Building the Kantorovich potential of three electrons on 12 sites of a honeycomb lattice

A finite lattice model has three electrons, at most two per site. Along two unit vectors at 60°, the sites are A (3,0), B (4,0), C (1,1), D (2,1), E (4,1), F (2,2), G (3,2), H (0,3), J (1,3), K (3,3), L (1,4), M (2,4):

     A B
  C D   E
     F G
  H J   K
     L M

The Coulomb pair energy 120/r is rounded to w = 120, 69, 60, 45, 40, 35, 33 at squared distances r² = 1, 3, 4, 7, 9, 12, 13. A pair on one site has w = 180. The mean occupations are ρ = A 0.4, B 0.3, C 0.1, D 0.4, E 0.1, F 0.4, G 0.2, H 0.1, J 0.4, K 0.1, L 0.4, M 0.1. A plan is a mixture of configurations (lists of occupied sites) with these means, and V is the least mean repulsion of any plan. No quantum state with these occupations has less.

The pair energies are
    A   B   C   D   E   F   G   H   J   K   L   M
A 180 120  69 120  69  69  60  40  45  40  35  33
B     180  45  69 120  60  69  33  40  45  33  35
C         180 120  40  69  45  69  60  35  40  33
D             180  60 120  69  60  69  45  45  40
E                 180  69 120  35  45  69  40  45
F                     180 120  69 120  69  69  60
G                         180  45  69 120  60  69
H                             180 120  40  69  45
J                                 180  60 120  69
K                                     180  69 120
L                                         180 120
M                                             180

Given any potential u on the sites, call a configuration's repulsion minus its sum of u its net energy. If c is the lowest of the 352 net energies, averaging gives V ≥ c + Σ u_i ρ_i. Start from the Hartree potential Σ_j w_ij ρ_j, rounded: u = A 253, B 224, C 201, D 281, E 210, F 299, G 248, H 199, J 275, K 195, L 235, M 195. The lowest is AFL, with c = 173 − 253 − 299 − 235 = −614, so V ≥ −614 + 754 = 140.

If every lowest configuration has at most k electrons in a set S, but ρ(S) > k, raising u on S by δ gains δ(ρ(S) − k), until a fuller configuration ties. Each step scans many sets for an S with a large gain. It lists the configurations that are lowest, then one that ties with them soonest and its present net energy.
1. S = BCEGHKM has ρ = 1 but gets none from AFL. AGJ has 1 there, at 174 − 253 − 248 − 275 = −602, so δ = 12. Now u = (253, 236, 213, 281, 222, 299, 260, 211, 275, 207, 235, 207), c = −614, V ≥ 152.
2. S = CHK has ρ = 0.3 but gets none from AFL, AGJ, BDJ. AJK has 1 there, at 145 − 253 − 275 − 207 = −590, so δ = 24. Now u = (253, 236, 237, 281, 222, 299, 260, 235, 275, 231, 235, 207), c = −614, V ≥ 159.2.
3. S = CEM has ρ = 0.3 but gets none from AFL, AGJ, AJK, BDJ. DEJ has 1 there, at 174 − 281 − 222 − 275 = −604, so δ = 10. Now u = (253, 236, 247, 281, 232, 299, 260, 235, 275, 231, 235, 217), c = −614, V ≥ 162.2.
4. S = BEGHKLM has ρ = 1.3 but gets 1 from AFL, AGJ, AJK, BDJ, DEJ. BFH has 2 there, at 162 − 236 − 299 − 235 = −608, so δ = 6. Now u = (253, 242, 247, 281, 238, 299, 266, 241, 275, 237, 241, 223), c = −620, V ≥ 164.
5. S = CDFGM has ρ = 1.2 but gets at most 1 from AFL, AGJ, AJK, BDJ, BFH, BFL, DEJ. DGJ has 2 there, at 207 − 281 − 266 − 275 = −615, so δ = 5. Now u = (253, 242, 252, 286, 238, 304, 271, 241, 275, 237, 241, 228), c = −625, V ≥ 165.
6. S = CKM has ρ = 0.3 but gets none from AFL, AGJ, BDJ, BFH, BFL, DEJ, DGJ. BCF has 1 there, at 174 − 242 − 252 − 304 = −624, so δ = 1. Now u = (253, 242, 253, 286, 238, 304, 271, 241, 275, 238, 241, 229), c = −625, V ≥ 165.3.
7. S = ABCDEGHKLM has ρ = 2.2 but gets 2 from AFL, AGJ, BCF, BCJ, BDJ, BFH, BFL, CGJ, DEJ, DGJ, DJK. DGH has 3 there, at 174 − 286 − 271 − 241 = −624, so δ = 1. Now u = (254, 243, 254, 287, 239, 304, 272, 242, 275, 239, 242, 230), c = −627, V ≥ 165.5.
8. S = M has ρ = 0.1 but gets none from AFL, AGJ, BCF, BCJ, BDJ, BFH, BFL, CGJ, DEJ, DGH, DGJ, DGL, DJK. AFM has 1 there, at 162 − 254 − 304 − 230 = −626, so δ = 1. Now u = (254, 243, 254, 287, 239, 304, 272, 242, 275, 239, 242, 231), c = −627, V ≥ 165.6.

No set is short now, yet the lowest configurations still can't be mixed into ρ. Maximizing over all potentials at once, a linear program, gives u = (256, 245, 254, 287, 241, 302, 272, 242, 273, 241, 242, 231), c = −627 and V ≥ 165.8. Its lowest configurations do yield a plan, which attains that bound:
probability | configuration | repulsion | sum of u
0.2 | AFL | 69 + 35 + 69 = 173 | 800
0.1 | AFM | 69 + 33 + 60 = 162 | 789
0.1 | AGJ | 60 + 45 + 69 = 174 | 801
0.1 | BCJ | 45 + 40 + 60 = 145 | 772
0.1 | BDL | 69 + 33 + 45 = 147 | 774
0.1 | BFL | 60 + 33 + 69 = 162 | 789
0.1 | DEJ | 60 + 69 + 45 = 174 | 801
0.1 | DGH | 69 + 60 + 45 = 174 | 801
0.1 | DJK | 69 + 45 + 60 = 174 | 801
Hence V = 0.2·173 + 0.1·162 + 0.1·174 + 0.1·145 + 0.1·147 + 0.1·162 + 0.1·174 + 0.1·174 + 0.1·174 = 165.8, which is 211.13 below the mean field, ½Σ_ij w_ij ρ_i ρ_j = 376.93. Relative to that 211.13, the gap was 12% initially, 3.1% after step 2, 0.85% after step 4, 0.24% after step 6 and 0.095% after step 8.

Other starting points would have given:
trial potential | u, rounded | lowest | V ≥ | gap
zero | 0, 0, 0, 0, 0, 0, 0, 0, 0, 0, 0, 0 | BCM, BHM | 113 | 25%
the Fermi–Amaldi potential, 2/3 of Σ_j w_ij ρ_j | 168, 150, 134, 187, 140, 199, 165, 133, 183, 130, 157, 130 | AFL | 151.3 | 6.9%
the potential of ρ less the one unit of charge nearest the site (its own first) | 109, 97, 101, 137, 105, 155, 126, 99, 131, 100, 96, 90 | DEJ | 156 | 4.6%